The ground-state spin of Mn₈ as a singly bridged double cubane

Sites 1, 2, 3, 6, 7, 8 are Mn⁴⁺ (s = 3/2); sites 4, 5 are Mn³⁺ (s = 2). H = Σ J Sᵢ·Sⱼ over 13 bonds (model values, cm⁻¹):
J = 60 on 1–4, 2–4, 3–4, 5–6, 5–7, 5–8
J = 10 on 1–2, 1–3, 2–3, 6–7, 6–8, 7–8
J = −8 on 4–5
Without diagonalizing, which total spin from 0 to 13 has the least energy E(S)? M is the total Sᶻ.

Bounds are rounded outwards (lower ones down, upper ones up) unless marked “about”. Differences and the percentage come from the printed bounds.

Lieb–Mattis fails on the loop 1–2–3–1, with its 3 antiferromagnetic bonds. A best collinear state turns 4, 5 down and frustrates 1–2, 1–3, 2–3, 6–7, 6–8, 7–8, for an energy −1247 + 2×135 = −977 and |M| = 5.

S(A) sums the spins on the sites A, and a ⊗ b → c gives the sizes of two spins and of their sum. In a coupled state Sᵢ acts as gᵢS(A) (projection theorem), with g = 1 at first. Joining A to B adds the energy K times the product S(A)·S(B), where K = Σ J gᵢgⱼ over the bonds between them:
  Align S(1,2,3) to 9/2: g = 1/3, inner bonds 3×10×2.25 = 67.5.
  Align S(6,7,8) to 9/2: g = 1/3, inner bonds 3×10×2.25 = 67.5.
  S(1,2,3) with S₄, 9/2 ⊗ 2 → 5/2: product (8.75 − 24.75 − 6)/2 = −11, K = 3×60×(1/3) = 60, energy −660; g scales by (24.75 − 11)/8.75 = 11/7 and −4/7.
  S₅ with S(6,7,8), 2 ⊗ 9/2 → 5/2: product (8.75 − 6 − 24.75)/2 = −11, K = 3×60×(1/3) = 60, energy −660; g scales by (6 − 11)/8.75 = −4/7 and 11/7.
  S(1,2,3,4) with S(5,6,7,8), 5/2 ⊗ 5/2 → 5: product (30 − 8.75 − 8.75)/2 = 6.25, K = −8×(−4/7)×(−4/7) = −128/49, energy −800/49.
So min E ≤ 2×67.5 − 2×660 − 800/49 = −58865/49, with S = 5. A matrix-product state certifies E(5) ≤ −1203.2. Any sector with a lower bound above that is out.

Split H − 210M into solvable pieces, whose minima add up to a lower bound. M′ is a piece's own M:
  −8 S₄·S₅ is least at 2 ⊗ 2 → 4: 8×(−4) = −32
  50 S₄·S(1,2,3) − 175M′ is least at 2 ⊗ 9/2 → 5/2: 50×(−11) − 175×(5/2) = −987.5; likewise S₅·S(6,7,8)
  5 S(1,2,3,4)² − 35M′ is least at spin 5/2: 5×8.75 − 35×(5/2) = −43.75; likewise S(5,6,7,8)²
Bonds in several pieces get their full J: 50 + 10 = 60 on 1–4 (and bonds equivalent by symmetry). The pieces' fields total 175 + 35 = 210 on every site. Subtract the squares' s(s+1) terms, 172.5. The sum is −32 − 2×987.5 − 2×43.75 − 172.5 = −2267, so at M = S, E(S) ≥ −2267 + 210S. That reaches −1203.2 at S ≈ 5.07, and excludes S ≥ 6.

A moment bound minimizes ⟨H⟩ requiring only ⟨O†O⟩ ≥ 0 for spin polynomials O of a given degree (at degree 3, scalars and vectors on connected sites), and that S² acts as S(S+1) in the moments used. Optimality adds two facts about a sector's lowest state: ⟨[H, Sᵢ·Sⱼ×Sₖ]⟩ = 0, and ⟨[O, [H, O]]⟩ ≥ 0 for O = Σ c Sᵢ·Sⱼ. Certified bounds on E(S) (costs are for S = 5), with a dash where one wasn't run:
S | multiplets | degree 1 (5 moments, <0.1 s) ≥ | degree 2 (37, <0.1 s) ≥ | + optimality (37, <0.1 s) ≥ | + degree 3 (111, 0.1 s) ≥ | trial ≤
0 | 460 | −1434.7 | −1163.4 | – | – | –
1 | 1280 | −1440.8 | −1166.5 | – | – | –
2 | 1835 | −1452.1 | −1172.4 | – | – | –
3 | 2045 | −1467.0 | −1180.8 | – | – | –
4 | 1930 | −1484.7 | −1191.3 | −1191.3 | −1191.0 | −1190.9
5 | 1590 | −1504.3 | −1203.4 | −1203.4 | −1203.3 | −1203.2
6 | 1156 | −1525.5 | −1012.7 | −1012.2 | −1004.9 | −998.5
The spins not listed are already excluded.

Degree 1 removes none; degree 2 removes S = 0 to 4. E(5) is enclosed to 0.1 cm⁻¹ (0.0083% of 1203.2). So the ground state has S = 5, as the collinear state suggests. The lowest level of another spin lies between −1191 + 1203.2 = 12.2 and −1190.9 + 1203.3 = 12.4 cm⁻¹ higher. In H − hM, no higher spin crosses before h = −1004.9 + 1203.2 = 198.3 cm⁻¹, about 212 T at g = 2 (0.9337 cm⁻¹ per tesla).

Uncertified mean ⟨Sᶻᵢ⟩ at M = S = 5 in the last relaxation (trial state in brackets): 1.33 (1.33) on {1,2,3,6,7,8}, −1.49 (−1.49) on {4,5}.